Raising a lower bound with T1 and T2 operators, a few at a time: one C–N σ bond and one N–H σ bond of isopropylamine with the three bonds at N each 24° out of plane

Isopropylamine (C₃H₉N, SMILES CC(C)N, with its heavy atoms numbered from the left), with the three bonds at N each 24° out of plane. Bond lengths in Å: C2–N 1.46; N–H12 1.01. We keep 4 electrons in 4 atom-centred combinations of RHF/6-31G* orbitals, and freeze the other 30. They are 1 = sp(C2→N), 2 = sp(N→C2), 3 = sp(N→H12), 4 = s(H12).

Let a_p and b_p remove an up and a down electron from orbital p, and E_pq = a_p†a_q + b_p†b_q. Then H = Σ h_pq E_pq + ½ Σ (pq|rs) (E_pq E_rs − δ_qr E_ps) is defined by these rounded integrals, with h_pq = h_qp and (pq|rs) = (qp|rs) = (rs|pq). Any others are set to zero. That can drop small repulsion integrals, apart from their mean field, which we add to h. With that and the rounding, this H is only a model of the active space. Energies are in millihartree.
h11 = −1616, h22 = −2289, h33 = −2317, h44 = −1609, h12 = −492, h13 = −78, h14 = −45, h23 = −193, h24 = −84, h34 = −445
(11|11) = 798, (11|22) = 521, (11|33) = 398, (11|44) = 282, (22|22) = 919, (22|33) = 743, (22|44) = 403, (33|33) = 933, (33|44) = 525, (44|44) = 801
(12|12) = 16, (13|13) = 5, (23|23) = 71, (24|24) = 6, (34|34) = 17
(11|12) = 25, (11|13) = −14, (11|14) = −10, (11|23) = 22, (11|24) = 15, (11|34) = −3, (22|12) = 15, (22|13) = 6, (22|14) = −4, (22|23) = 30, (22|24) = 24, (22|34) = −24, (33|12) = −11, (33|13) = 18, (33|14) = −3, (33|23) = 34, (33|24) = 13, (44|13) = 12, (44|14) = −2, (44|23) = 26, (44|24) = −10, (44|34) = 34
(12|13) = −2, (12|23) = 6, (12|34) = 2, (13|23) = −3, (14|23) = 2, (23|24) = −5, (23|34) = 8, (24|34) = −2

E₀ is the lowest energy of this finite-basis H for N↑ = 2 up and N↓ = 2 down electrons. Write u_p = a_p†a_p and d_p = b_p†b_p for the occupations. ⟨H⟩ is linear in the moments, the expectation values of normal-ordered products, which make up the reduced density matrices (RDMs). As H is real, we can take the state to be real, so that a product and its adjoint have the same moment. We also average every state over exchanging up and down, so that ⟨d1⟩ = ⟨u1⟩ and so on. Minimizing ⟨H⟩ over all values of the moments that meet a chosen set of necessary conditions is a semidefinite program, and gives a lower bound (the variational 2-RDM method, or bootstrap).

The N-representability conditions that we impose are:
- Sum rules: ⟨(N↑ − 2)X⟩ = ⟨(N↓ − 2)X⟩ = 0, where X is 1, a_p†a_q or b_p†b_q.
- The square O†O has ⟨O†O⟩ ≥ 0 for every real combination O of the operators in a chosen basis, so that their moment matrix ⟨A†B⟩ is positive semidefinite. It has a block for each way of changing N↑ and N↓, up to exchanging them: a†a (with b†b and 1), a†b, aa, ba, a†a†, a†b†, a and a†. Complete blocks give the P (pair), Q (hole pair) and G (particle–hole) conditions.

For a cubic operator O, the three-body terms cancel in the anticommutator {O†, O} = O†O + OO†, which we take as its square. So ⟨{O†, O}⟩ ≥ 0 is one more condition on the same moments (Erdahl). Cubic operators in the basis get blocks of their own, with entries ⟨{A†, B}⟩. The blocks are a†aa (with b†ba) and b†aa, which if complete give the T2 condition, and aaa and baa, which give T1.

This H is small enough to diagonalize, so we do that first. To make a trial state, we take the main kets of the exact lowest state, and optimize and round their amplitudes. This trial state, which we don't normalize, gives an upper bound. In its kets, pq creates the singlet pair a_p†b_q† + a_q†b_p†, and pp creates a_p†b_p†.
ψ = 500|12 33⟩ + 482|12 34⟩ + 480|22 34⟩ + 465|22 33⟩ + 381|11 33⟩ + 340|22 44⟩ + 328|11 34⟩ + 303|12 44⟩ + 190|11 44⟩ + 17|14 23⟩ − 13|11 22⟩ − 13|33 44⟩ − 12|24 33⟩ − 11|14 33⟩ − 8|14 22⟩ − 7|11 23⟩ − 7|13 22⟩ − 6|11 24⟩ − 6|13 44⟩ − 4|23 44⟩
Its energy is U ≈ −6568.185, and its correlation energy, counted from the determinant of its most occupied natural orbitals, is 34. The orbitals hold 0.86, 1.14, 1.19 and 0.81 electrons. By the gap we mean U minus the lower bound, and by a gain or loss a rise or fall of the lower bound. We also use E₀ to judge our progress and decide when to stop.

We start with every linear and quadratic operator in the basis. The bound is then −6569.047.

At each step we look for single operators or small groups that would rule out the current minimizer, and shortlist them, mainly by cheap estimates that use ψ. We try each candidate by solving again, and keep the one that raises the bound most per operator. Those that we show or work through are picked afterwards: the winner, and a sample that favours large gains and violations. Choices are made before rounding, and ties or very near ties are broken arbitrarily. Gains, losses and computed bounds follow from the rounded gaps, so a very small gain or loss shows as zero. Moments, matrix entries, weights and other diagnostics are each rounded from unrounded values, so they can disagree in the last digits, or show as zero when small. Numbers are computed in floating point unless they are called proved. Proved bounds are rounded outwards, and the windows between them come from the printed numbers, as do percentages. By the minimizer we mean the optimal moments, taken near their analytic centre if they aren't unique.

The dual solution is a certificate: it writes ⟨H⟩ as the bound plus nonnegative terms, such as weighted squares. A term's slack is its value in ψ, so the slacks add up to the gap and show where the bound, or ψ, falls short. In a tight certificate, an operator's square can therefore have a large weight only if the operator nearly annihilates ψ. A certificate's split into squares isn't unique, so squares that we quote in different places can come from different splits. If a square averages to −v at the minimizer, forcing it up to zero should raise the bound by about kv²/2, where k is its stiffness. A new operator often gains more than that, since it allows other squares too. One extra solve gives the stiffness of every square: 1/k = gᵀ(∇²Φ)⁻¹g, where g is the gradient of that average with respect to the independent moments, and Φ = −μ Σ log det is the interior-point solver's barrier, summed over the blocks and scalar inequalities, at the central path's point with μ = gap/200.

Step 1. The gap is 0.862. We try 22 candidates, and show 8.
Terms with most slack, taking at most one from each block: the square of u1 + d1 + 0.97 d2 − 1.93 + … with weight 349 has 0.32.
(a) For A = b3a2a1 and B = b2a3a1,
⟨{A†, A}⟩ = 1 − ⟨u1⟩ − ⟨u2⟩ − ⟨u3⟩ + ⟨u1u2⟩ + ⟨u1d3⟩ + ⟨u2d3⟩ = 0.00003
⟨{A†, B}⟩ = ⟨a2†b3†b2a3⟩ = −0.0070, ⟨{B†, B}⟩ = 1 − ⟨u1⟩ − ⟨u2⟩ − ⟨u3⟩ + ⟨u1u3⟩ + ⟨u1d2⟩ + ⟨u2d3⟩ = 0.28
So O = A + 0.02B has ⟨{O†, O}⟩ = −0.00014, against 0.00015 in ψ.
Adding b3a2a1 and b2a3a1 would give the enlarged matrix the lowest eigenvalue −0.00014, whose eigenvector's square has stiffness 5000000, which suggests a gain of 0.049. They gain 0.083, though neither helps alone.
(b) The minimizer has ⟨a1†b2†b3a4⟩ = 0.0071 (0.0044 in ψ; coefficient 8 in ⟨H⟩, counting every term with this moment) and ⟨a2†b3†b2a3⟩ = −0.0070 (−0.0057 in ψ; coefficient 142 in ⟨H⟩). For A = b3†a4a3, B = b3†a2a1, C = b2†a3a1 and D = b2†a4a2,
⟨{A†, A}⟩ = ⟨u3⟩ + ⟨u3u4⟩ − ⟨u3d3⟩ − ⟨u3d4⟩ = 0.00003
⟨{A†, B}⟩ = ⟨a1†a2†a4a3⟩ = 0.00006, ⟨{B†, B}⟩ = ⟨u3⟩ + ⟨u1u2⟩ − ⟨u1d3⟩ − ⟨u2d3⟩ = 0.00011
⟨{A†, C}⟩ = ⟨a1†b3†b2a4⟩ = 0.0054, ⟨{B†, C}⟩ = −⟨a2†b2†b3a3⟩ = 0.0055, ⟨{C†, C}⟩ = ⟨u2⟩ + ⟨u1u3⟩ − ⟨u1d2⟩ − ⟨u2d3⟩ = 0.2152
⟨{A†, D}⟩ = −⟨a2†b3†b2a3⟩ = 0.0070, ⟨{B†, D}⟩ = ⟨a1†b2†b3a4⟩ = 0.0071, ⟨{C†, D}⟩ = ⟨a1†a3†a4a2⟩ = 0.2441, ⟨{D†, D}⟩ = ⟨u2⟩ + ⟨u2u4⟩ − ⟨u2d2⟩ − ⟨u2d4⟩ = 0.2800
So O = A + 0.9B + 0.4C − 0.4D has ⟨{O†, O}⟩ = −0.0011, against 0.00040 in ψ.
Adding b2†a3a1, b2†a4a2, b3†a2a1 and b3†a4a3 would give eigenvalue −0.00049 and stiffness 1900000, so we expect 0.23. They gain 0.250.
Gains from other candidates: a3†a2a1, b1†b4a1, b3†b1a1 and b3†b2a2 → 0.076; b2†a2a1, b2†a4a3 and b3†a4a2 → 0.054; b1a2a1, b4a3a1, b4a4a2 and b1a4a3 → 0.204; b3a2a1, b2a3a1, b2a4a2 and b3a4a3 → 0.250; b3a2a1 and b1a3a2 → 0.079; b3a3a1, b3a4a1, b4a4a1 and b2a4a3 → 0.037.
We keep b2†a3a1, b2†a4a2, b3†a2a1 and b3†a4a3.

Step 2. The gap is 0.612. We try 23 candidates, and show 8.
Terms with most slack: the square of u1 + d1 + 0.66 u2 − 1.45 + … with weight 308 has 0.13; the square of b3†a4a3 + 0.75 b3†a2a1 − 0.22 b2†a4a2 + 0.2 b2†a3a1 with weight 587 has 0.11; the square of b2a2 + 0.96 b3a3 − 0.55 b2a1 − 0.55 b1a2 + … with weight 70 has 0.07.
The minimizer has ⟨u1d3⟩ = 0.2670 (0.2654 in ψ) and ⟨a1†b2†b3a4⟩ = 0.0063 (0.0044 in ψ; coefficient 8 in ⟨H⟩). For A = b3†a2a1, B = b2†a4a2, C = b2†a3a1 and D = b3†a4a1,
⟨{A†, A}⟩ = ⟨u3⟩ + ⟨u1u2⟩ − ⟨u1d3⟩ − ⟨u2d3⟩ = 0.000225
⟨{A†, B}⟩ = ⟨a1†b2†b3a4⟩ = 0.006324, ⟨{B†, B}⟩ = ⟨u2⟩ + ⟨u2u4⟩ − ⟨u2d2⟩ − ⟨u2d4⟩ = 0.2795
⟨{A†, C}⟩ = −⟨a2†b2†b3a3⟩ = 0.005235, ⟨{B†, C}⟩ = ⟨a1†a3†a4a2⟩ = 0.24539, ⟨{C†, C}⟩ = ⟨u2⟩ + ⟨u1u3⟩ − ⟨u1d2⟩ − ⟨u2d3⟩ = 0.2174
⟨{A†, D}⟩ = ⟨u1a2†a4⟩ − ⟨d3a2†a4⟩ = 0.00421, ⟨{B†, D}⟩ = −⟨a1†b2†b3a2⟩ = −0.0001, ⟨{C†, D}⟩ = −⟨a2†b4†b3a3⟩ = −0.0030, ⟨{D†, D}⟩ = ⟨u3⟩ + ⟨u1u4⟩ − ⟨u1d3⟩ − ⟨u3d4⟩ = 0.213
So O = A − 0.14B + 0.13C − 0.02D has ⟨{O†, O}⟩ = −0.000033, against 0.000082 in ψ.
Adding b3†a4a1 would give eigenvalue −0.000041 and stiffness 9900000, so we expect 0.008. It gains 0.012.
Other candidates:
add | lowest eigenvector of the enlarged matrix | eigenvalue −v | eigenvector's square in ψ | k | kv²/2 | gain
b1†a4a1 | 0.8 b2†a4a2 + 0.5 b1†a4a1 − 0.3 b3†a2a1 − 0.3 b2†a3a1 + … | −0.00029 | 0.00014 | 630000 | 0.026 | 0.016
b1†a4a1, b1†a3a2, b2†a3a2 | 0.6 b2†a3a1 − 0.4 b3†a4a3 + 0.4 b1†a3a2 − 0.4 b2†a4a2 + … | −0.0010 | 0.00008 | 160000 | 0.080 | 0.214
b1†a3a2, b2†a3a2 | 0.6 b2†a3a1 − 0.5 b3†a4a3 + 0.4 b1†a3a2 − 0.4 b3†a2a1 + … | −0.00088 | 0.00010 | 510000 | 0.20 | 0.153
b2†a2a1, b2†a4a3, b3†a3a1 | 0.6 b2†a2a1 − 0.5 b3†a2a1 − 0.4 b3†a4a3 + 0.4 b2†a4a3 + … | −0.00025 | 0.000050 | 5800000 | 0.18 | 0.206
b2†a2a1, b2†a4a3, b3†a4a2 | 0.6 b2†a2a1 − 0.6 b3†a2a1 − 0.5 b3†a4a3 + 0.4 b2†a4a3 + … | −0.00025 | 0.000060 | 4600000 | 0.14 | 0.192
b3†a3a1 | 0.7 b3†a2a1 + 0.6 b3†a4a3 − 0.2 b2†a4a2 + 0.014 b3†a3a1 + … | −0.000049 | 0.000083 | 17000000 | 0.020 | 0.030
b3†a4a2 | 0.7 b3†a2a1 + 0.6 b3†a4a3 − 0.2 b2†a4a2 + 0.018 b3†a4a2 + … | −0.000068 | 0.000071 | 14000000 | 0.032 | 0.043
We keep b1†a3a2 and b2†a3a2. The new certificate has b2†a3a2 in the square of b3†a4a3 − 0.91 b2†a3a1 + 0.86 b3†a2a1 − 0.76 b1†a3a2 − 0.22 b2†a3a2 + …, with weight 109, and its cross terms with b2†a3a2 supply −37 of the coefficient −44 of ⟨d3a1†a2⟩ in ⟨H⟩.

Step 3. The gap is 0.459. We try 24 candidates.
Slack in each block or other part of the certificate, leaving out any that rounds to zero: a†a 0.239, a†b 0.005, aa 0.008, ba 0.042, a†a† 0.008, a†b† 0.047, b†aa 0.110.
As a check, we then solve for each operator not yet in block b†aa, with these gains: b1†a2a1 → 0.003; b1†a3a1 → 0.011; b1†a4a1 → 0.061; b1†a4a2 → 0.002; b1†a4a3 → 0.010; b2†a2a1 → 0.000; b2†a4a1 → 0.005; b2†a4a3 → 0.001; b3†a3a1 → 0.034; b3†a4a1 → 0.041; b3†a3a2 → 0.030; b3†a4a2 → 0.048; b4†a2a1 → 0.016; b4†a3a1 → 0.033; b4†a4a1 → 0.032; b4†a3a2 → 0.035; b4†a4a2 → 0.030; b4†a4a3 → 0.017.
The best of these is also the best of our candidates. We keep b1†a4a1, which takes two electrons from sp(C2→N) and s(H12) and puts one into sp(C2→N). To see why b2†a4a2 and b1†a4a1 go together, note that (b2†a4a2)†|12 33⟩ = −(b1†a4a1)†|12 33⟩. So this ket of ψ is annihilated by the adjoint of b2†a4a2 + b1†a4a1. Its square averages to 0.0003 in ψ, against 0.28 for b2†a4a2 alone. The new certificate has b1†a4a1 in the square of b2†a4a2 − 0.9 b3†a2a1 + 0.79 b1†a4a1 − 0.54 b3†a4a3 + …, with weight 196.

Step 4. The gap is 0.398. We try 22 candidates, and show 8.
Terms with most slack: the square of b3†a4a3 + 0.78 b3†a2a1 − 0.6 b2†a4a2 − 0.29 b1†a4a1 + … with weight 486 has 0.10; the square of u1 + d1 + 0.53 u2 − 1.62 + … with weight 378 has 0.09; the square of b1a1 + 0.95 b2a2 − 0.82 b2a1 − 0.82 b1a2 + … with weight 100 has 0.020.
For A = b3†a2a1, B = b2†a4a2, C = b2†a3a1 and D = b3†a4a1,
⟨{A†, A}⟩ = ⟨u3⟩ + ⟨u1u2⟩ − ⟨u1d3⟩ − ⟨u2d3⟩ = 0.000241
⟨{A†, B}⟩ = ⟨a1†b2†b3a4⟩ = 0.00516, ⟨{B†, B}⟩ = ⟨u2⟩ + ⟨u2u4⟩ − ⟨u2d2⟩ − ⟨u2d4⟩ = 0.2794
⟨{A†, C}⟩ = −⟨a2†b2†b3a3⟩ = 0.00399, ⟨{B†, C}⟩ = ⟨a1†a3†a4a2⟩ = 0.2438, ⟨{C†, C}⟩ = ⟨u2⟩ + ⟨u1u3⟩ − ⟨u1d2⟩ − ⟨u2d3⟩ = 0.2164
⟨{A†, D}⟩ = ⟨u1a2†a4⟩ − ⟨d3a2†a4⟩ = 0.00555, ⟨{B†, D}⟩ = −⟨a1†b2†b3a2⟩ = −0.0006, ⟨{C†, D}⟩ = −⟨a2†b4†b3a3⟩ = −0.0043, ⟨{D†, D}⟩ = ⟨u3⟩ + ⟨u1u4⟩ − ⟨u1d3⟩ − ⟨u3d4⟩ = 0.213
So O = A − 0.11B + 0.1C − 0.024D has ⟨{O†, O}⟩ = −0.000041, against 0.000066 in ψ.
Adding b3†a4a1 would give eigenvalue −0.00016 and stiffness 2900000, so we expect 0.037. It gains 0.043.
Other candidates:
add | eigenvector | −v | in ψ | k | kv²/2 | gain
b1†a4a3 | 0.6 b1†a4a3 − 0.5 b3†a4a3 − 0.4 b3†a2a1 + 0.3 b2†a4a2 + … | −0.000092 | 0.000061 | 1500000 | 0.006 | 0.012
b2†a2a1 | 0.6 b2†a3a1 + 0.5 b1†a4a1 + 0.4 b1†a3a2 + 0.3 b2†a2a1 + … | −0.000014 | 0.000050 | 3700000 | <0.001 | 0.001
b3†a3a2 | 0.6 b2†a3a1 − 0.6 b3†a2a1 + 0.5 b1†a3a2 + 0.022 b3†a3a2 + … | −0.00013 | 0.000062 | 3600000 | 0.030 | 0.036
b3†a4a2 | 0.6 b3†a2a1 + 0.6 b3†a4a3 − 0.4 b2†a4a2 + 0.02 b3†a4a2 + … | −0.000087 | 0.000052 | 10000000 | 0.038 | 0.057
b4†a2a1 | 0.6 b4†a2a1 + 0.6 b2†a3a1 + 0.4 b3†a2a1 + 0.3 b1†a3a2 + … | −0.00013 | 0.000056 | 680000 | 0.006 | 0.017
b4†a3a1 | 0.6 b2†a3a1 − 0.6 b3†a2a1 + 0.5 b1†a3a2 − 0.03 b4†a3a1 + … | −0.00014 | 0.000052 | 3700000 | 0.036 | 0.041
b4†a3a2 | 0.6 b2†a3a1 + 0.5 b3†a4a3 − 0.4 b2†a4a2 − 0.02 b4†a3a2 + … | −0.000083 | 0.000063 | 11000000 | 0.038 | 0.042
We keep b3†a4a2, which takes two electrons from sp(N→C2) and s(H12) and puts one into sp(N→H12).

Step 5. The gap is 0.341. We try 23 candidates, and show 10.
Slack by part: a†a 0.184, a†b 0.008, aa 0.007, ba 0.034, a†a† 0.007, a†b† 0.024, b†aa 0.077.
The minimizer has ⟨d2a1†a4⟩ = −0.0059 (−0.0037 in ψ; coefficient −16 in ⟨H⟩). For A = b2†a2a1, B = b2†a4a2, C = b1†a4a1 and D = b3†a4a2,
⟨{A†, A}⟩ = ⟨u2⟩ + ⟨u1u2⟩ − ⟨u1d2⟩ − ⟨u2d2⟩ = 0.000302
⟨{A†, B}⟩ = −⟨u2a1†a4⟩ + ⟨d2a1†a4⟩ = −0.004680, ⟨{B†, B}⟩ = ⟨u2⟩ + ⟨u2u4⟩ − ⟨u2d2⟩ − ⟨u2d4⟩ = 0.27895
⟨{A†, C}⟩ = −⟨a1†b2†b4a2⟩ = 0.004617, ⟨{B†, C}⟩ = −⟨a1†b2†b1a2⟩ = −0.285355, ⟨{C†, C}⟩ = ⟨u1⟩ + ⟨u1u4⟩ − ⟨u1d1⟩ − ⟨u1d4⟩ = 0.29207
⟨{A†, D}⟩ = ⟨a1†b3†b2a4⟩ = 0.0050, ⟨{B†, D}⟩ = ⟨a2†a3⟩ − ⟨d2a2†a3⟩ − ⟨d4a2†a3⟩ = −0.0014, ⟨{C†, D}⟩ = −⟨a1†b2†b1a3⟩ = 0.0027, ⟨{D†, D}⟩ = ⟨u3⟩ + ⟨u2u4⟩ − ⟨u2d3⟩ − ⟨u3d4⟩ = 0.218
So O = A + 0.82B + 0.78C − 0.03D has ⟨{O†, O}⟩ = −0.00010, against 0.00014 in ψ.
Adding b2†a2a1 would give eigenvalue −0.00012 and stiffness 1600000, so we expect 0.012. It gains 0.030.
Other candidates:
add | eigenvector | −v | in ψ | k | kv²/2 | gain
b1†a2a1 | 0.7 b2†a3a1 + 0.5 b1†a3a2 − 0.4 b3†a4a3 + 0.3 b1†a2a1 + … | −0.000020 | 0.000062 | 3400000 | 0.001 | 0.002
b1†a3a1 | 0.5 b2†a3a1 − 0.5 b1†a3a1 + 0.4 b3†a4a3 − 0.4 b2†a3a2 + … | −0.000080 | 0.000075 | 950000 | 0.003 | 0.007
b3†a3a1 | 0.7 b3†a2a1 + 0.6 b3†a4a3 − 0.3 b2†a4a2 − 0.1 b3†a3a1 + … | −0.00012 | 0.000030 | 5300000 | 0.038 | 0.065
b3†a4a1 | 0.6 b2†a3a1 − 0.6 b3†a2a1 + 0.4 b1†a3a2 + 0.03 b3†a4a1 + … | −0.00015 | 0.000041 | 3300000 | 0.037 | 0.037
b3†a4a1, b4†a2a1, b4†a4a3 | 0.6 b2†a3a1 + 0.4 b4†a4a3 + 0.4 b1†a3a2 + 0.4 b4†a2a1 + … | −0.00032 | 0.000051 | 330000 | 0.017 | 0.059
b3†a3a2 | 0.6 b2†a3a1 − 0.6 b3†a2a1 + 0.5 b1†a3a2 + 0.021 b3†a3a2 + … | −0.00012 | 0.000061 | 3600000 | 0.026 | 0.029
b4†a2a1 | 0.7 b4†a2a1 + 0.6 b2†a3a1 + 0.4 b1†a3a2 + 0.3 b3†a2a1 + … | −0.00018 | 0.000059 | 580000 | 0.009 | 0.014
b4†a4a1 | 0.7 b3†a2a1 + 0.6 b3†a4a3 − 0.3 b2†a4a2 + 0.1 b4†a4a1 + … | −0.00011 | 0.000022 | 5600000 | 0.034 | 0.061
b4†a3a2, b4†a4a3 | 0.6 b4†a4a3 + 0.6 b2†a3a1 + 0.4 b1†a3a2 − 0.2 b3†a2a1 + … | −0.00025 | 0.000058 | 270000 | 0.008 | 0.044
We keep b3†a3a1, which takes two electrons from sp(C2→N) and sp(N→H12) and puts one into sp(N→H12). The new certificate has b3†a3a1 in the square of b3†a2a1 + 0.95 b3†a4a3 − 0.58 b2†a4a2 − 0.1 b3†a3a1 + 0.06 b2†a3a1 + …, with weight 534, and its cross terms with b3†a3a1 supply 112 of the coefficient 136 of ⟨d3a2†a3⟩ in ⟨H⟩.

Step 6. The gap is 0.276. We try 23 candidates, and show 8.
Terms with most slack: the square of u1 + d1 + 0.48 a2†a1 − 0.67 + … with weight 194 has 0.06; the square of b2†a3a1 + 0.75 b3†a4a3 + 0.57 b3†a2a1 + 0.52 b1†a3a2 + … with weight 187 has 0.032; the square of b1a1 + 0.79 b2a2 − 0.75 b2a1 − 0.75 b1a2 + … with weight 139 has 0.019.
add | eigenvector | −v | in ψ | k | kv²/2 | gain
b1†a2a1 | 0.8 b2†a3a1 + 0.5 b1†a3a2 + 0.3 b1†a2a1 − 0.2 b2†a4a2 + … | −0.000023 | 0.00010 | 3900000 | 0.001 | 0.003
b1†a4a2, b2†a4a1 | 0.6 b1†a4a2 + 0.5 b3†a2a1 + 0.5 b3†a4a3 + 0.4 b2†a4a1 + … | −0.00041 | 0.000010 | 370000 | 0.031 | 0.077
b2†a2a1 | 0.8 b2†a2a1 − 0.3 b3†a4a3 + 0.2 b2†a3a1 + 0.2 b3†a2a1 + … | −0.000094 | 0.000042 | 1300000 | 0.006 | 0.015
b3†a4a1 | 0.6 b2†a3a1 + 0.5 b3†a4a3 − 0.4 b2†a4a2 + 0.03 b3†a4a1 + … | −0.00014 | 0.000045 | 5800000 | 0.057 | 0.049
b3†a3a2 | 0.6 b2†a3a1 + 0.6 b3†a4a3 − 0.4 b2†a4a2 + 0.024 b3†a3a2 + … | −0.00010 | 0.000071 | 7800000 | 0.039 | 0.037
b4†a2a1 | 0.7 b4†a2a1 + 0.6 b2†a3a1 + 0.4 b1†a3a2 + 0.1 b1†a4a1 + … | −0.00028 | 0.000066 | 550000 | 0.022 | 0.020
b4†a3a1 | 0.6 b2†a3a1 + 0.5 b3†a4a3 − 0.4 b2†a4a2 − 0.03 b4†a3a1 + … | −0.00013 | 0.000055 | 6200000 | 0.052 | 0.046
b4†a4a3 | 0.6 b4†a4a3 + 0.6 b2†a3a1 + 0.4 b1†a3a2 − 0.3 b3†a4a3 + … | −0.00023 | 0.00010 | 270000 | 0.007 | 0.015
We keep b3†a4a1, which takes two electrons from sp(C2→N) and s(H12) and puts one into sp(N→H12).

Step 7. The gap is 0.227. We try 22 candidates, and show 11.
Slack by part: a†a 0.132, a†b 0.011, aa 0.006, ba 0.019, a†a† 0.006, a†b† 0.026, b†aa 0.027.
The minimizer has ⟨a1†b3†b2a3⟩ = 0.00125 (0.00096 in ψ; coefficient −12 in ⟨H⟩). For A = b3†a4a3, B = b1†a4a2, C = b2†a4a1 and D = b1†a3a2,
⟨{A†, A}⟩ = ⟨u3⟩ + ⟨u3u4⟩ − ⟨u3d3⟩ − ⟨u3d4⟩ = 0.000303
⟨{A†, B}⟩ = −⟨a1†b3†b2a3⟩ = −0.00125, ⟨{B†, B}⟩ = ⟨u1⟩ − ⟨u1d2⟩ − ⟨u1d4⟩ + ⟨u2u4⟩ = 0.21656
⟨{A†, C}⟩ = −⟨a1†b3†b2a3⟩ = −0.00125, ⟨{B†, C}⟩ = −⟨a1†b1†b2a2⟩ = −0.20074, ⟨{C†, C}⟩ = ⟨u2⟩ + ⟨u1u4⟩ − ⟨u1d2⟩ − ⟨u2d4⟩ = 0.21222
⟨{A†, D}⟩ = ⟨a1†b4†b2a3⟩ = −0.00455, ⟨{B†, D}⟩ = −⟨d1a3†a4⟩ + ⟨u2a3†a4⟩ = 0.0716, ⟨{C†, D}⟩ = 0, ⟨{D†, D}⟩ = ⟨u1⟩ − ⟨u1d2⟩ − ⟨u1d3⟩ + ⟨u2u3⟩ = 0.2122
So O = A + 0.33B + 0.32C − 0.1D has ⟨{O†, O}⟩ = −0.00010, against 0.00013 in ψ.
Adding b1†a4a2 and b2†a4a1 would give eigenvalue −0.00034 and stiffness 350000, so we expect 0.020. They gain 0.059, and separately they gain 0.005 and 0.016.
Gains from other candidates: b1†a2a1 → 0.013; b1†a4a2 → 0.005; b1†a4a3 → 0.025; b2†a2a1 → 0.004; b2†a4a3 → 0.004; b3†a3a2 → 0.020; b4†a2a1 → 0.029; b4†a3a2 → 0.013; b4†a4a2 → 0.023; b4†a4a3 → 0.008.
We keep b1†a4a2 and b2†a4a1. Note that (b2†a4a1)†|22 33⟩ = −(b1†a4a2)†|11 33⟩. These kets have amplitudes 465 and 381 in ψ, so they cancel in the adjoint of b2†a4a1 + 1.2 b1†a4a2. Its square averages to 0.042 in ψ, against 0.21 for b2†a4a1 alone. The new certificate has b1†a4a2 in the square of b1†a4a2 + 0.67 b2†a4a1 + 0.35 b2†a3a2 − 0.03 b3†a4a2 + …, with weight 573, and its cross terms with b1†a4a2 supply 40 of the coefficient 48 of ⟨d4a1†a3⟩ in ⟨H⟩.

Step 8. The gap is 0.168. We try 18 candidates, and show 9.
Slack by part: a†a 0.083, a†b 0.001, aa 0.006, ba 0.020, a†a† 0.006, a†b† 0.030, b†aa 0.022.
add | eigenvector | −v | in ψ | k | kv²/2 | gain
b1†a3a1 | 0.6 b1†a3a1 − 0.5 b2†a3a1 + 0.3 b2†a3a2 − 0.3 b1†a3a2 + … | −0.000027 | 0.0000036 | 4600000 | 0.002 | 0.007
b1†a4a3 | 0.7 b1†a4a3 − 0.5 b3†a4a3 + 0.4 b2†a4a2 + 0.2 b1†a4a1 + … | −0.00012 | 0.000016 | 2400000 | 0.017 | 0.036
b2†a4a3 | 0.7 b2†a4a3 + 0.5 b1†a4a2 + 0.3 b2†a4a1 + 0.3 b2†a3a1 + … | −0.00011 | 0.000001 | 1300000 | 0.008 | 0.012
b3†a3a2 | 0.9 b3†a2a1 − 0.2 b3†a4a3 − 0.2 b2†a3a1 + 0.06 b3†a3a2 + … | −0.000049 | 0.0000090 | 24000000 | 0.029 | 0.030
b3†a3a2, b4†a2a1, b4†a3a2 | 0.5 b4†a2a1 − 0.5 b3†a4a2 − 0.4 b1†a4a2 − 0.3 b4†a3a2 + … | −0.00029 | 0.000001 | 370000 | 0.016 | 0.066
b4†a2a1 | 0.8 b4†a2a1 − 0.5 b1†a4a2 − 0.3 b2†a4a1 − 0.2 b2†a3a2 + … | −0.00012 | 0.000017 | 290000 | 0.002 | 0.026
b4†a2a1, b4†a3a2, b4†a4a2 | 0.5 b4†a2a1 − 0.5 b3†a4a2 − 0.4 b1†a4a2 − 0.3 b4†a3a2 + … | −0.00029 | 0.000001 | 360000 | 0.015 | 0.061
b4†a3a1 | 0.8 b3†a2a1 + 0.3 b3†a4a3 − 0.2 b3†a4a1 − 0.2 b4†a3a1 + … | −0.000090 | 0.000042 | 1600000 | 0.006 | 0.025
b4†a4a2 | 0.9 b3†a2a1 − 0.3 b2†a3a1 + 0.2 b1†a4a2 − 0.07 b4†a4a2 + … | −0.000053 | 0.0000093 | 19000000 | 0.027 | 0.030
We keep b1†a4a3, which takes two electrons from sp(N→H12) and s(H12) and puts one into sp(C2→N).

Step 9. The gap is 0.132. We try 18 candidates, and show 7.
add | eigenvector | −v | in ψ | k | kv²/2 | gain
b1†a2a1, b4†a3a2 | 0.6 b1†a2a1 − 0.4 b3†a2a1 + 0.3 b2†a3a1 + 0.3 b1†a4a2 + … | −0.00018 | 0.000007 | 940000 | 0.015 | 0.039
b2†a2a1 | 0.7 b2†a2a1 + 0.4 b2†a3a1 + 0.3 b1†a4a2 + 0.3 b2†a4a1 + … | −0.00012 | 0.000007 | 2100000 | 0.015 | 0.023
b2†a4a3 | 0.7 b2†a4a3 + 0.5 b1†a4a2 − 0.3 b3†a4a3 + 0.3 b2†a4a1 + … | −0.00013 | 0.000002 | 3000000 | 0.025 | 0.026
b3†a3a2, b4†a3a2 | 0.6 b3†a4a2 + 0.5 b1†a4a2 + 0.4 b4†a3a2 + 0.4 b2†a4a1 + … | −0.00024 | 0.000001 | 1100000 | 0.032 | 0.049
b4†a3a1 | 0.7 b3†a2a1 − 0.3 b1†a4a3 + 0.3 b1†a4a2 − 0.2 b4†a3a1 + … | −0.000091 | 0.000030 | 950000 | 0.004 | 0.016
b4†a4a1 | 0.6 b3†a3a1 + 0.5 b4†a4a1 − 0.3 b2†a3a1 − 0.3 b1†a4a2 + … | −0.000077 | 0.0000040 | 2300000 | 0.007 | 0.014
b4†a4a2 | 0.6 b3†a2a1 − 0.5 b1†a4a3 − 0.3 b2†a3a1 − 0.09 b4†a4a2 + … | −0.000060 | 0.0000018 | 7800000 | 0.014 | 0.020
We keep b2†a4a3, which takes two electrons from sp(N→H12) and s(H12) and puts one into sp(N→C2).

Step 10. The gap is 0.106. We try 14 candidates, and show 10.
Slack by part: a†a 0.070, a†b 0.002, ba 0.007, a†b† 0.016, b†aa 0.011.
Terms with most slack: the square of u4 + d4 + 0.67 u1 − 1.96 + … with weight 580 has 0.049; the square of a2†b2† + 0.7 a1†b2† + 0.7 a2†b1† + 0.68 a1†b1† + … with weight 194 has 0.010.
add | eigenvector | −v | in ψ | k | kv²/2 | gain
b1†a2a1 | 0.6 b1†a4a3 − 0.5 b1†a2a1 + 0.5 b3†a4a3 + 0.3 b3†a2a1 + … | −0.000037 | 0.0000016 | 16000000 | 0.011 | 0.011
b2†a2a1 | 0.8 b2†a2a1 + 0.4 b1†a4a2 + 0.3 b2†a4a1 + 0.2 b2†a3a1 + … | −0.000068 | 0.0000026 | 4900000 | 0.011 | 0.018
b3†a3a2 | 0.6 b1†a4a3 − 0.5 b3†a2a1 + 0.4 b3†a4a3 − 0.08 b3†a3a2 + … | −0.000045 | 0.0000008 | 11000000 | 0.011 | 0.014
b3†a3a2, b4†a3a1 | 0.6 b4†a3a1 − 0.4 b2†a3a1 + 0.3 b3†a4a1 − 0.3 b3†a2a1 + … | −0.00019 | 0.000001 | 500000 | 0.009 | 0.023
b3†a3a2, b4†a3a2 | 0.6 b3†a4a2 + 0.4 b1†a4a2 + 0.4 b4†a3a2 + 0.3 b2†a4a1 + … | −0.00015 | 0.000001 | 1400000 | 0.016 | 0.033
b4†a2a1 | 0.8 b4†a2a1 − 0.3 b1†a4a3 − 0.3 b3†a4a3 − 0.2 b2†a3a1 + … | −0.000030 | 0.0000027 | 4600000 | 0.002 | 0.008
b4†a3a1 | 0.7 b3†a2a1 − 0.4 b1†a4a3 + 0.3 b1†a4a2 − 0.2 b4†a3a1 + … | −0.000072 | 0.000013 | 1300000 | 0.003 | 0.017
b4†a3a1, b4†a3a2 | 0.5 b3†a4a2 − 0.4 b4†a3a1 + 0.3 b1†a4a2 + 0.3 b2†a3a1 + … | −0.00015 | 0.000001 | 680000 | 0.008 | 0.028
b4†a4a2 | 0.6 b3†a2a1 − 0.6 b1†a4a3 − 0.3 b3†a4a3 − 0.09 b4†a4a2 + … | −0.000049 | 0.0000010 | 9900000 | 0.012 | 0.016
b4†a4a3 | 0.7 b4†a4a3 − 0.5 b2†a4a3 − 0.3 b1†a4a3 + 0.2 b2†a3a1 + … | −0.000038 | 0.0000012 | 1500000 | 0.001 | 0.005
We keep b2†a2a1, which takes two electrons from sp(C2→N) and sp(N→C2) and puts one into sp(N→C2). The new certificate has b2†a2a1 in the square of b2†a2a1 − 0.43 b3†a2a1 − 0.31 b3†a4a3 − 0.19 b2†a4a3 + …, with weight 777, and its cross terms with b2†a2a1 supply −671 of the coefficient −772 of ⟨a2†a3⟩ in ⟨H⟩.

Step 11. The gap is 0.088. We try 16 candidates, and show 9.
add | eigenvector | −v | in ψ | k | kv²/2 | gain
b1†a2a1 | 0.5 b2†a4a2 + 0.5 b1†a4a3 − 0.5 b1†a2a1 + 0.3 b1†a4a1 + … | −0.000019 | 0.0000059 | 6500000 | 0.001 | 0.004
b1†a3a1 | 0.7 b2†a4a3 − 0.5 b1†a3a1 − 0.4 b2†a3a2 + 0.2 b1†a4a2 + … | −0.000054 | 0.0000004 | 2900000 | 0.004 | 0.010
b4†a2a1 | 0.8 b4†a2a1 − 0.3 b1†a4a3 + 0.2 b2†a4a2 + 0.2 b1†a4a1 + … | −0.000026 | 0.0000009 | 2300000 | 0.001 | 0.009
b4†a2a1, b4†a3a1, b4†a3a2 | 0.5 b3†a4a2 − 0.3 b4†a3a1 − 0.3 b4†a2a1 + 0.3 b4†a3a2 + … | −0.00011 | 0.000001 | 1000000 | 0.006 | 0.022
b4†a3a1 | 0.6 b3†a2a1 − 0.5 b1†a4a3 − 0.3 b2†a2a1 − 0.2 b4†a3a1 + … | −0.000033 | 0.0000025 | 3100000 | 0.002 | 0.006
b4†a3a1, b4†a3a2 | 0.5 b3†a4a2 − 0.4 b4†a3a1 + 0.3 b4†a3a2 + 0.3 b1†a4a2 + … | −0.00010 | 0.000001 | 1200000 | 0.006 | 0.016
b4†a4a1 | 0.6 b3†a3a1 + 0.5 b4†a4a1 − 0.3 b2†a2a1 − 0.3 b1†a4a2 + … | −0.000030 | 0.0000006 | 3200000 | 0.001 | 0.005
b4†a4a2 | 0.6 b1†a4a3 − 0.4 b2†a4a2 − 0.4 b1†a4a1 + 0.07 b4†a4a2 + … | −0.000022 | 0.0000003 | 13000000 | 0.003 | 0.005
b4†a4a3 | 0.6 b4†a4a3 + 0.4 b2†a3a1 + 0.3 b1†a3a2 − 0.3 b3†a4a3 + … | −0.000014 | 0.0000008 | 980000 | <0.001 | 0.002
We keep b1†a3a1, which takes two electrons from sp(C2→N) and sp(N→H12) and puts one into sp(C2→N). Note that b1†a3a1|12 33⟩ = −b2†a3a2|12 33⟩. So this ket of ψ is annihilated by b1†a3a1 + b2†a3a2. Its square averages to 0.0003 in ψ, against 0.28 for b1†a3a1 alone. The new certificate has b1†a3a1 in the square of b2†a3a2 + 0.86 b1†a3a1 − 0.77 b2†a4a3 + 0.18 b3†a3a1 + …, with weight 163, and its cross terms with b1†a3a1 supply −52 of the coefficient −56 of ⟨d1a1†a3⟩ in ⟨H⟩.

Step 12. The gap is 0.078. We try 13 candidates, and show 10.
add | eigenvector | −v | in ψ | k | kv²/2 | gain
b1†a2a1 | 0.5 b1†a4a3 − 0.5 b1†a2a1 + 0.4 b2†a3a1 + 0.4 b1†a3a2 + … | −0.0000030 | 0.0000003 | 14000000 | <0.001 | 0.000
b3†a3a2 | 0.6 b1†a4a3 − 0.5 b3†a2a1 + 0.4 b2†a2a1 − 0.05 b3†a3a2 + … | −0.0000074 | 0.0000005 | 40000000 | 0.001 | 0.002
b4†a2a1 | 0.8 b4†a2a1 − 0.3 b2†a2a1 − 0.3 b1†a4a3 − 0.2 b2†a3a1 + … | −0.000010 | 0.0000006 | 2300000 | <0.001 | 0.002
b4†a3a1 | 0.6 b3†a2a1 − 0.5 b1†a4a3 − 0.4 b2†a2a1 − 0.2 b4†a3a1 + … | −0.000028 | 0.0000029 | 3100000 | 0.001 | 0.003
b4†a3a1, b4†a3a2 | 0.4 b3†a4a2 − 0.4 b4†a3a1 + 0.3 b4†a3a2 − 0.3 b2†a2a1 + … | −0.000076 | 0.0000007 | 1200000 | 0.003 | 0.013
b4†a3a1, b4†a3a2, b4†a4a3 | 0.4 b3†a4a2 − 0.4 b4†a3a1 − 0.3 b4†a4a3 + 0.3 b4†a3a2 + … | −0.000087 | 0.0000005 | 800000 | 0.003 | 0.017
b4†a3a1, b4†a4a2 | 0.6 b4†a3a1 + 0.4 b3†a4a1 + 0.4 b2†a2a1 − 0.3 b3†a2a1 + … | −0.000083 | 0.0000004 | 860000 | 0.003 | 0.009
b4†a4a1 | 0.6 b3†a3a1 + 0.5 b4†a4a1 + 0.3 b1†a4a2 − 0.3 b1†a3a1 + … | −0.0000080 | 0.0000002 | 7000000 | <0.001 | 0.001
b4†a4a2 | 0.6 b1†a4a3 + 0.5 b2†a2a1 − 0.5 b3†a2a1 + 0.06 b4†a4a2 + … | −0.0000078 | 0.0000006 | 34000000 | 0.001 | 0.002
b4†a4a3 | 0.6 b4†a4a3 + 0.5 b2†a3a1 + 0.4 b1†a3a2 + 0.2 b1†a4a1 + … | −0.000014 | 0.0000007 | 690000 | <0.001 | 0.001
We keep b4†a3a1 and b4†a3a2.

Step 13. The gap is 0.065. We try 8 candidates, and show 5.
add | eigenvector | −v | in ψ | k | kv²/2 | gain
b1†a2a1 | 0.7 b1†a2a1 + 0.4 b3†a4a2 + 0.3 b1†a4a2 + 0.3 b4†a3a2 + … | −0.0000090 | 0.0000005 | 34000000 | 0.001 | 0.003
b3†a3a2 | 0.7 b3†a4a2 + 0.5 b4†a3a2 + 0.3 b3†a3a2 + 0.3 b4†a3a1 + … | −0.000053 | 0.0000004 | 6800000 | 0.010 | 0.012
b4†a2a1 | 0.7 b4†a2a1 − 0.3 b2†a2a1 − 0.3 b1†a4a2 − 0.2 b2†a4a2 + … | −0.0000077 | 0.0000003 | 23000000 | 0.001 | 0.003
b4†a4a1 | 0.6 b4†a4a1 − 0.4 b4†a3a1 + 0.3 b3†a4a2 + 0.3 b3†a3a1 + … | −0.000059 | 0.0000008 | 5900000 | 0.010 | 0.013
b4†a4a3 | 0.7 b4†a4a3 − 0.4 b1†a4a1 − 0.4 b2†a4a2 + 0.3 b1†a4a3 + … | −0.0000072 | 0.0000002 | 68000000 | 0.002 | 0.004
We keep b4†a4a1, which takes two electrons from sp(C2→N) and s(H12) and puts one into s(H12). Note that (b3†a3a1)†|22 34⟩ = −(b4†a4a1)†|22 34⟩. So this ket of ψ is annihilated by the adjoint of b3†a3a1 + b4†a4a1. Its square averages to 0.0003 in ψ, against 0.28 for b3†a3a1 alone. The new certificate has b4†a4a1 in the square of b4†a4a1 + 0.87 b1†a4a3 + 0.86 b3†a3a1 + 0.63 b1†a4a2 + …, with weight 295.

With 19 operators added, the bound is −6568.237 and the gap is 0.052. We stop here, because little is left to gain in this way.

To judge what completing one block would gain, we can add up kv²/2 over the negative eigenvectors that it would have at the last minimizer:
block | lowest eigenvalue | Σ kv²/2 | gain
a†aa | −0.00021 | 0.035 | 0.049
b†aa | −0.000015 | 0.001 | 0.004
aaa | 0 | 0 | 0.000
baa | −0.000015 | 0.001 | 0.004
Completing every cubic block would leave a gap of 0.003.

The sum-of-squares certificate for the conditions that we chose, rounded to rational numbers and verified in exact arithmetic, proves E₀ ≥ −6568.237. These are some of its main squares:
weight | operator | slack
764 | b2†a4a3 − 0.35 b3†a4a3 − 0.22 b2†a3a2 − 0.22 b1†a3a1 + … | 0.0003
664 | b3†a4a3 − 0.27 b1†a4a3 + 0.15 b4†a3a1 − 0.12 b4†a3a2 + … | 0.0002
465 | b2†a2a1 − 0.41 b3†a2a1 − 0.35 b1†a4a3 + 0.16 b1†a4a2 + … | 0.0001
311 | b3†a3a1 + 0.93 b1†a4a3 + 0.82 b4†a4a1 + 0.55 b2†a3a2 + … | 0.0001
237 | b1†a4a2 − 0.99 b4†a3a1 + 0.92 b3†a4a2 − 0.76 b3†a4a1 + … | 0.0005
177 | b1†a3a1 + 0.8 b2†a3a2 − 0.62 b1†a4a1 − 0.49 b2†a4a2 + … | 0.0001

With the trial state, we have proved −6568.237 ≤ E₀ ≤ −6568.185, a window of 0.052, or 0.15% of ψ's correlation energy. Our earlier diagonalization gave E₀ ≈ −6568.188, so the lower bound is off by 0.049 and the upper by 0.003.